Handy–Bessis bounds for a linear rotor in the potential 12 cos²θ − 40 cos³θ + 4 cos⁴θ, with M = 1

A linear rigid rotor at an angle θ to a field has H = J² + V, with V = 12 cos²θ − 40 cos³θ + 4 cos⁴θ, in units of its rotational constant. Its angular momentum about the field is M = 1, and J is not truncated. Bound the lowest level of this sector, E₀.

Bounds, including derived ones, are rounded outwards (lower ones down, upper ones up). Widths and widening factors come from the printed numbers, and keep two significant digits.

Let z = cos θ, with a prime for d/dz. The lowest state has no node, so μₜ = ∫zᵗ Gψ dz, with G = (1 − z²)^(1/2), are the moments of a positive measure. For a test function Gh, (H − E)Gh = GR with
  R = (z² − 1)h″ + 4zh′ + (4z⁴ − 40z³ + 12z² + 2 − E)h.
At E = E₀, ∫GRψ dz = 0. Taking h = zᵗ gives
  4μₜ₊₄ − 40μₜ₊₃ + 12μₜ₊₂ + [(t + 1)(t + 2) − E]μₜ − t(t − 1)μₜ₋₂ = 0
With μ₀ = 1, in terms of E, μ₁, μ₂ and μ₃,
  μ₄ = −0.5 + 0.25E − 3μ₂ + 10μ₃
  μ₅ = −5 + 2.5E − 1.5μ₁ + 0.25Eμ₁ − 30μ₂ + 97μ₃
  μ₆ = −48 + 24.25E − 15μ₁ + 2.5Eμ₁ − 294μ₂ + 0.25Eμ₂ + 940μ₃
  μ₇ = −465 + 235E − 144μ₁ + 24.25Eμ₁ − 2850μ₂ + 2.5Eμ₂ + 9104μ₃ + 0.25Eμ₃

Their Hankel matrix must be positive, also when weighted by 1 − z². For instance,
  μ₂μ₄ − μ₃² = −0.5μ₂ + 0.25Eμ₂ − 3μ₂² + 10μ₂μ₃ − μ₃² ≥ 0
Where that fails, some h has R > 0, which the integral above forbids at E₀. At E = −8,
  h = z⁴ − 0.3z + 0.34
  h′ = 4z³ − 0.3
  h″ = 12z²
  R = 4z⁸ − 40z⁷ + 12z⁶ − 1.2z⁵ + 51.36z⁴ − 17.2z³ − 7.92z² − 4.2z + 3.4
R is positive for −1 < z < 1, with minimum 0.21 at z ≈ 0.527. As h > 0 too, the local energy E + R/h exceeds E, and E₀ > −8 (Barta).
At E = −3.33,
  h = z⁸ − 0.3z⁶ + 0.6z⁵ + 0.6z⁴ + 0.33z³ + 0.29z² + 0.23z + 0.12
  h′ = 8z⁷ − 1.8z⁵ + 3z⁴ + 2.4z³ + 0.99z² + 0.58z + 0.23
  h″ = 56z⁶ − 9z⁴ + 12z³ + 7.2z² + 1.98z + 0.58
  R = 4z¹² − 40z¹¹ + 10.8z¹⁰ + 14.4z⁹ + 68.13z⁸ − 15.48z⁷ − 78.639z⁶ + 20.478z⁵ + 23.758z⁴ − 6.3411z³ − 1.3143z² + 0.1659z + 0.0596
R is positive for −1 < z < 1, with minimum 0.0060 at z ≈ 0.307. Also h > 0, so E₀ > −3.33.
At E = 0,
  h = −z⁴ − z³ − 0.2z² − 0.5z − 0.04
  h′ = −4z³ − 3z² − 0.4z − 0.5
  h″ = −12z² − 6z − 0.4
  R = −4z⁸ + 36z⁷ + 27.2z⁶ − 6z⁵ − 12.56z⁴ − 24.4z³ + 9.12z² + 3z + 0.32
R is positive for −1 < z < 1, with minimum 0.13 at z ≈ −0.115. Here h changes sign at z ≈ −0.0817. Kept only where h < 0, so that hR < 0, the test function is a trial state of energy below E, so E₀ < 0.
At E = −3.1,
  h = −z⁸ − z⁷ + 0.4z⁶ − 0.6z⁵ − 1.2z⁴ − 0.7z³ − 0.46z² − 0.49z − 0.179
  h′ = −8z⁷ − 7z⁶ + 2.4z⁵ − 3z⁴ − 4.8z³ − 2.1z² − 0.92z − 0.49
  h″ = −56z⁶ − 42z⁵ + 12z⁴ − 12z³ − 14.4z² − 4.2z − 0.92
  R = −4z¹² + 36z¹¹ + 29.6z¹⁰ − 30.4z⁹ − 69.1z⁸ − 37.1z⁷ + 91.4z⁶ + 22.98z⁵ − 38.356z⁴ − 2.89z³ + 5.306z² − 0.259z + 0.0071
R is positive for −1 < z < 1, with minimum 0.0039 at z ≈ 0.0251. Here h changes sign at z ≈ −0.528, so E₀ < −3.1.
The table has the best bounds found as more moments are used, each with an exactly checked h. Diagonalization guides the search for E. The interval's width is relative to the first excitation energy in this sector, E₁ − E₀ ≈ 8.45.

moments up to | matrix size | E₀ | width | seconds
z⁴ | 3 | [−22.1, 58.4] | 9.5 | 0.03
z⁶ | 4 | [−11.7, 3.0] | 1.7 | 0.04
z⁸ | 5 | [−6.5, −0.4] | 0.72 | 0.04
z¹⁰ | 6 | [−3.9, −2.6] | 0.15 | 0.05
z¹² | 7 | [−3.29, −3.12] | 0.020 | 0.06
z¹⁴ | 8 | [−3.207, −3.190] | 0.0020 | 0.07
z¹⁶ | 9 | [−3.1985, −3.1971] | 1.7×10⁻⁴ | 0.09
z²⁰ | 11 | [−3.1977634, −3.1977588] | 5.4×10⁻⁷ | 0.1
z²⁴ | 13 | [−3.19776102, −3.19776100] | 2.4×10⁻⁹ | 0.2

With moments up to z¹²: leaving out the matrix weighted by 1 − z² widens the interval to [−53.1, −3.00], by a factor of 290.

E₀ is concave in the coefficient of z⁴ in V, with slope ⟨z⁴⟩. The same method gives E₀ ≥ −3.6119342 at 3 and E₀ ≥ −2.7949186 at 5. The chords to E₀ ≤ −3.19776100 at 4 put ⟨z⁴⟩ in [0.402, 0.415], and diagonalization gives 0.409.

Let E* be the lowest level for M = 2. With test functions (1 − z²) h,
  R = (z² − 1)h″ + 6zh′ + (4z⁴ − 40z³ + 12z² + 6 − E)h
  4μₜ₊₄ − 40μₜ₊₃ + 12μₜ₊₂ + [(t + 2)(t + 3) − E]μₜ − t(t − 1)μₜ₋₂ = 0
  μ₄ = −1.5 + 0.25E − 3μ₂ + 10μ₃
  μ₅ = −15 + 2.5E − 3μ₁ + 0.25Eμ₁ − 30μ₂ + 97μ₃
  μ₆ = −145 + 24.25E − 30μ₁ + 2.5Eμ₁ − 296μ₂ + 0.25Eμ₂ + 940μ₃
At E = 4.2,
  h = z⁶ + 0.4z³ + 0.2z² + 0.23z + 0.25
  h′ = 6z⁵ + 1.2z² + 0.4z + 0.23
  h″ = 30z⁴ + 2.4z + 0.4
  R = 4z¹⁰ − 40z⁹ + 12z⁸ + 1.6z⁷ + 52.6z⁶ − 2.28z⁵ − 35.8z⁴ + 3.08z³ + 6.16z² − 0.606z + 0.05
R is positive for −1 < z < 1, with minimum 0.035 at z ≈ 0.0488. Also h > 0, so E* > 4.2.
At E = 5.2,
  h = −z⁶ − 2z⁵ − 2z⁴ − 1.6z³ − 0.7z² − 1.76z − 1.31
  h′ = −6z⁵ − 10z⁴ − 8z³ − 4.8z² − 1.4z − 1.76
  h″ = −30z⁴ − 40z³ − 24z² − 9.6z − 1.4
  R = −4z¹⁰ + 32z⁹ + 60z⁸ + 49.6z⁷ − 29.6z⁶ − 99.84z⁵ + 13.16z⁴ + 31.6z³ − 2.08z² − 2.368z + 0.352
R is positive for −1 < z < 1, with minimum 0.035 at z ≈ 0.192. Here h changes sign at z ≈ −0.775, so E* < 5.2.
Moments up to z²⁴ put E* in [4.88767192, 4.88767193], and E* − E₀ in [8.08543292, 8.08543295].